Weighted Anderson clusters for the spin-(1, ½, 1, 5/2) Heisenberg orthogonal-dimer chain

Each cell n ∈ ℤ has spins aₙ, bₙ, cₙ and dₙ of lengths 1, ½, 1 and 5/2 (ħ = 1), and

H = Σₙ [−aₙ·bₙ − aₙ·cₙ − bₙ·dₙ − cₙ·dₙ + bₙ·cₙ + dₙ·aₙ₊₁].

Bound the ground-state energy per cell, e, by sharing each coupling among its copies in a finite cluster, equally and then optimally.

Gaps come from the printed, rounded bounds.

If the translates of K add up to H, then e is at least K's lowest level. All bounds are verified and rounded outwards. On the consecutive sites a₁, b₁, c₁, d₁, a₂ (written a₁…a₂), equal shares give

K = −a₁·b₁ − a₁·c₁ − b₁·d₁ − c₁·d₁ + b₁·c₁ + d₁·a₂.

The lowest sectors of K begin at −5.597 for total spin 2 (13 multiplets), −6.387 for 3 (13), −7.997 for 4 (9) and −5.531 for 5 (4). So e ≥ −7.997.

On d₁…a₃, equal shares give

K = −a₂·b₂ − a₂·c₂ − b₂·d₂ − c₂·d₂ + b₂·c₂ + (1/2) (d₁·a₂ + d₂·a₃).

The lowest sectors of K begin at −7.967 for total spin 3/2 (44 multiplets), −7.776 for 5/2 (51), −7.483 for 7/2 (49) and −7.039 for 9/2 (40). So e ≥ −7.967.

The lowest multiplet has ⟨d₁·a₂⟩ = −3.36 and ⟨d₂·a₃⟩ = −3.29. To first order, moving part of a positive coupling to a copy with a higher mean raises the level. Optimizing and rounding gives

K = −a₂·b₂ − a₂·c₂ − b₂·d₂ − c₂·d₂ + b₂·c₂ + 0.3 d₁·a₂ + 0.7 d₂·a₃.

The lowest sectors of K begin at −7.962 for total spin 3/2, −7.825 for 5/2, −7.618 for 7/2 and −7.321 for 9/2. So e ≥ −7.962.

Matrix-product states of bond dimension χ give e ≤ −7.718 (χ = 2), −7.814 (χ = 4), −7.838 (χ = 8), −7.844 (χ = 16) and −7.845 (χ = 32 to 48). For 9 of the 13 clusters tried, picked by their results, the table has the lower bound with equal shares, that level's total spin, and the bound with optimized shares. A gap is the distance to −7.845 as a fraction of |e| ≈ 7.845.

cluster | spins | states | equal shares | total spin | gap | optimized | gap | time
a₁…a₂ | 5 | 324 | −7.997 | 4 | 1.9% | −7.997 | 1.9% | 0.02 s
a₁…b₂ | 6 | 648 | −7.986 | 7/2 | 1.8% | −7.982 | 1.7% | 0.03 s
b₁…c₂ | 6 | 648 | −7.986 | 3/2 | 1.8% | −7.986 | 1.8% | 0.02 s
c₁…d₂ | 6 | 1944 | −8.002 | 3/2 | 2.0% | −7.995 | 1.9% | 0.06 s
d₁…a₃ | 6 | 1944 | −7.967 | 3/2 | 1.6% | −7.962 | 1.5% | 0.07 s
a₁…c₂ | 7 | 1944 | −8.241 | 7/2 | 5.0% | −7.962 | 1.5% | 0.1 s
b₁…d₂ | 7 | 3888 | −7.979 | 1 | 1.7% | −7.962 | 1.5% | 0.1 s
b₁…a₃ | 8 | 11664 | −7.973 | 0 | 1.6% | −7.962 | 1.5% | 0.3 s
b₁…b₃ | 9 | 23328 | −7.953 | ½ | 1.4% | −7.942 | 1.2% | 1 s

So −7.942 ≤ e ≤ −7.845. The lower bound comes from the row b₁…b₃, whose shares are listed below. On a₁…c₂ optimizing gains 0.279. With the rest kept equal, reweighting aₙ·bₙ and aₙ·cₙ alone recovers 99.9% of the unrounded gain; bₙ·cₙ alone, 98% (separate gains need not add up).

On b₁…b₃, the rounded shares below, listed from left to right, prove e ≥ −7.942. At the optimum, some state of the lowest level gives all copies of a term one mean. The means are uncertified.

term | copies' means at equal shares | new shares | common mean at the optimum | trial state
aₙ·bₙ | 0.48, 0.49 | −0.78, −0.22 | 0.483 | 0.468
aₙ·cₙ | 0.98 | −1 | 0.969 | 0.935
bₙ·dₙ | 1.23, 1.22 | −0.51, −0.49 | 1.228 | 1.222
cₙ·dₙ | 2.47, 2.42 | −0.46, −0.54 | 2.451 | 2.444
bₙ·cₙ | 0.50, 0.50 | 0.59, 0.41 | 0.500 | 0.500
dₙ·aₙ₊₁ | −3.27, −3.36 | 0.7, 0.3 | −3.310 | −3.278

With coupling J on bₙ·cₙ and dₙ·aₙ₊₁, the cluster d₁…a₃ has these rounded best shares. The upper bounds use χ ≤ 16.

J | equal-share bound | shares of dₙ·aₙ₊₁ | e ≥ | e ≤
0.25 | −5.898 | 0.1, 0.15 | −5.897 | −5.840
0.5 | −6.573 | 0.18, 0.32 | −6.571 | −6.484
1.5 | −9.393 | 0.5, 1 | −9.384 | −9.250
2 | −10.836 | 0.75, 1.25 | −10.826 | −10.682